A rational local energy for a quadratic-plus-quartic potential on the half-line

(a) A particle on the half-line x > 0, with ψ(0) = 0, has H = −d²/dx² + V with V = 9x⁴ − x²/2 (ħ²/2m = 1). E₀ is its lowest energy. Bound E₀ by Barta's inequality, with a polynomial factor in the positive function, and by a trial state.
(b) As in (a), with V = 9x⁴ − 2x².

Bounds are rounded outwards (lower ones down, upper ones up). Gaps and percentages come from the rounded numbers as printed.

(a) Writing ψ = xf(x) makes f a radial function in 3 dimensions, with ∇²f = f″ + 2f′/x and weight x².

If f > 0 and U = Hf/f, the energy of any gf is ∫f²(g′² + Ug²) with the same weight, so E₀ ≥ inf U.

Take f = φ = e^(−3x²/2). Then
  f′/φ = −3x
  ∇²f/φ = 9x² − 9
  U = 9x⁴ − 19x²/2 + 9
  U − 32/5 = 9x⁴ − 19x²/2 + 13/5 = 9(x² − 19/36)² + 67/720 ≥ 0
so E₀ ≥ 32/5 = 6.4.

Take f = (1 + 11x²/12)φ with φ = e^(−13x²/6). Then
  f′/φ = −143x³/36 − 5x/2
  ∇²f/φ = 1859x⁴/108 − 325x²/36 − 15/2
  U = (33x⁶/4 − 1873x⁴/216 + 307x²/36 + 15/2)/(1 + 11x²/12)
  (11x² + 12)(U − 29/4) = 99x⁶ − 1873x⁴/18 + 271x²/12 + 3 = 99x²(x² − 7/12)² + (103/9)(x² − 1/2)² + 49x²/144 + 5/36 ≥ 0
so E₀ ≥ 29/4 = 7.25.

Take f = (1 + 77x²/50 + x⁴)φ with φ = e^(−57x²/20). Then
  f′/φ = −57x⁵/10 − 2389x³/500 − 131x/50
  ∇²f/φ = 3249x⁶/100 − 63327x⁴/5000 − 2239x²/250 − 393/50
  U = (9x⁸ − 1913x⁶/100 + 104477x⁴/5000 + 1057x²/125 + 393/50)/(1 + 77x²/50 + x⁴)
  (50x⁴ + 77x² + 50)(U − 38/5) = 450x⁸ − 1913x⁶/2 + 66477x⁴/100 − 812x²/5 + 13 = 450(x⁴ − 1913x²/1800 + 1/6)² + (1871/288)(x² − 2148/9355)² + 7367/46775 ≥ 0
so E₀ ≥ 38/5 = 7.6.

Upper bound. The mean energy of any trial state is at least E₀. The state f = e^(−ax²/2) has ⟨xⁿ⁺²⟩/⟨xⁿ⟩ = (n + 3)/(2a), and kinetic energy 3a/2. So ⟨H⟩ = 3a/2 + 135/(4a²) − 3/(4a), which has a minimum near a = 3.51, and a = 7/2 gives E₀ ≤ 21/4 + 135/49 − 3/14 = 1527/196 < 7.791.

A more flexible state does better. Take f = (1 + 3x²/2)φ with φ = e^(−5x²/2), so that f′/φ = −15x³/2 − 2x. Averaging over the normalized φ², ⟨xⁿ⁺²⟩/⟨xⁿ⟩ = (n + 3)/10, so ⟨x²⟩ = 3/10, ⟨x⁴⟩ = 3/20, ⟨x⁶⟩ = 21/200 and ⟨x⁸⟩ = 189/2000. Then
  norm = ⟨9x⁴/4 + 3x² + 1⟩ = 27/80 + 9/10 + 1 = 179/80
  kinetic = ⟨225x⁶/4 + 30x⁴ + 4x²⟩ = 189/32 + 9/2 + 6/5 = 1857/160
  potential = ⟨81x⁸/4 + 207x⁶/8 + 15x⁴/2 − x²/2⟩ = 15309/8000 + 4347/1600 + 9/8 − 3/20 = 11211/2000
and E₀ ≤ (1857/160 + 11211/2000)/(179/80) = 68847/8950 < 7.693.

So 7.600 ≤ E₀ ≤ 7.693, a gap of 1.2% of the zero-point energy (7.69). Numerically (uncertified) E₀ ≈ 7.6853. On the same scale the lower bounds 6.400, 7.250 and 7.600 miss it by 17%, 5.7% and 1.1%, and the upper bounds 7.791 and 7.693 by 1.4% and 0.10%.

(b) Take f = φ = e^(−3x²/2). Then
  f′/φ = −3x
  ∇²f/φ = 9x² − 9
  U = 9x⁴ − 11x² + 9
  U − 45/8 = 9x⁴ − 11x² + 27/8 = 9(x² − 11/18)² + 1/72 ≥ 0
so E₀ ≥ 45/8 = 5.625.

Take f = (1 + x²)φ with φ = e^(−17x²/8). Then
  f′/φ = −17x³/4 − 9x/4
  ∇²f/φ = 289x⁴/16 − 187x²/16 − 27/4
  U = (9x⁶ − 177x⁴/16 + 155x²/16 + 27/4)/(1 + x²)
  (x² + 1)(U − 164/25) = 9x⁶ − 177x⁴/16 + 1251x²/400 + 19/100 = 9x²(x² − 13/20)² + (51/80)(x² − 9/17)² + 77/6800 ≥ 0
so E₀ ≥ 164/25 = 6.56.

Take f = (1 + 25x²/16 + x⁴)φ with φ = e^(−11x²/4). Then
  f′/φ = −11x⁵/2 − 147x³/32 − 19x/8
  ∇²f/φ = 121x⁶/4 − 847x⁴/64 − 317x²/32 − 57/8
  U = (9x⁸ − 291x⁶/16 + 1223x⁴/64 + 253x²/32 + 57/8)/(1 + 25x²/16 + x⁴)
  (16x⁴ + 25x² + 16)(U − 69/10) = 144x⁸ − 291x⁶ + 3907x⁴/20 − 46x² + 18/5 = 144(x⁴ − 97x²/96 + 3/20)² + (2209/576)(x² − 72/235)² + 1871x⁴/1440 ≥ 0
so E₀ ≥ 69/10 = 6.9.

Upper bound. The state f = e^(−ax²/2) has ⟨xⁿ⁺²⟩/⟨xⁿ⟩ = (n + 3)/(2a), and kinetic energy 3a/2. So ⟨H⟩ = 3a/2 + 135/(4a²) − 3/a, which has a minimum near a = 3.37, and a = 7/2 gives E₀ ≤ 21/4 + 135/49 − 6/7 = 1401/196 < 7.148.

A more flexible state does better. Take f = (1 + 5x²/3)φ with φ = e^(−5x²/2), so that f′/φ = −25x³/3 − 5x/3. Averaging over the normalized φ², ⟨xⁿ⁺²⟩/⟨xⁿ⟩ = (n + 3)/10, so ⟨x²⟩ = 3/10, ⟨x⁴⟩ = 3/20, ⟨x⁶⟩ = 21/200 and ⟨x⁸⟩ = 189/2000. Then
  norm = ⟨25x⁴/9 + 10x²/3 + 1⟩ = 5/12 + 1 + 1 = 29/12
  kinetic = ⟨625x⁶/9 + 250x⁴/9 + 25x²/9⟩ = 175/24 + 25/6 + 5/6 = 295/24
  potential = ⟨25x⁸ + 220x⁶/9 + 7x⁴/3 − 2x²⟩ = 189/80 + 77/30 + 7/20 − 3/5 = 1123/240
and E₀ ≤ (295/24 + 1123/240)/(29/12) = 4073/580 < 7.023.

So 6.900 ≤ E₀ ≤ 7.023, a gap of 1.7% of the zero-point energy (7.12). Numerically (uncertified) E₀ ≈ 7.0100. On the same scale the lower bounds 5.625, 6.560 and 6.900 miss it by 19%, 6.3% and 1.5%, and the upper bounds 7.148 and 7.023 by 1.9% and 0.18%.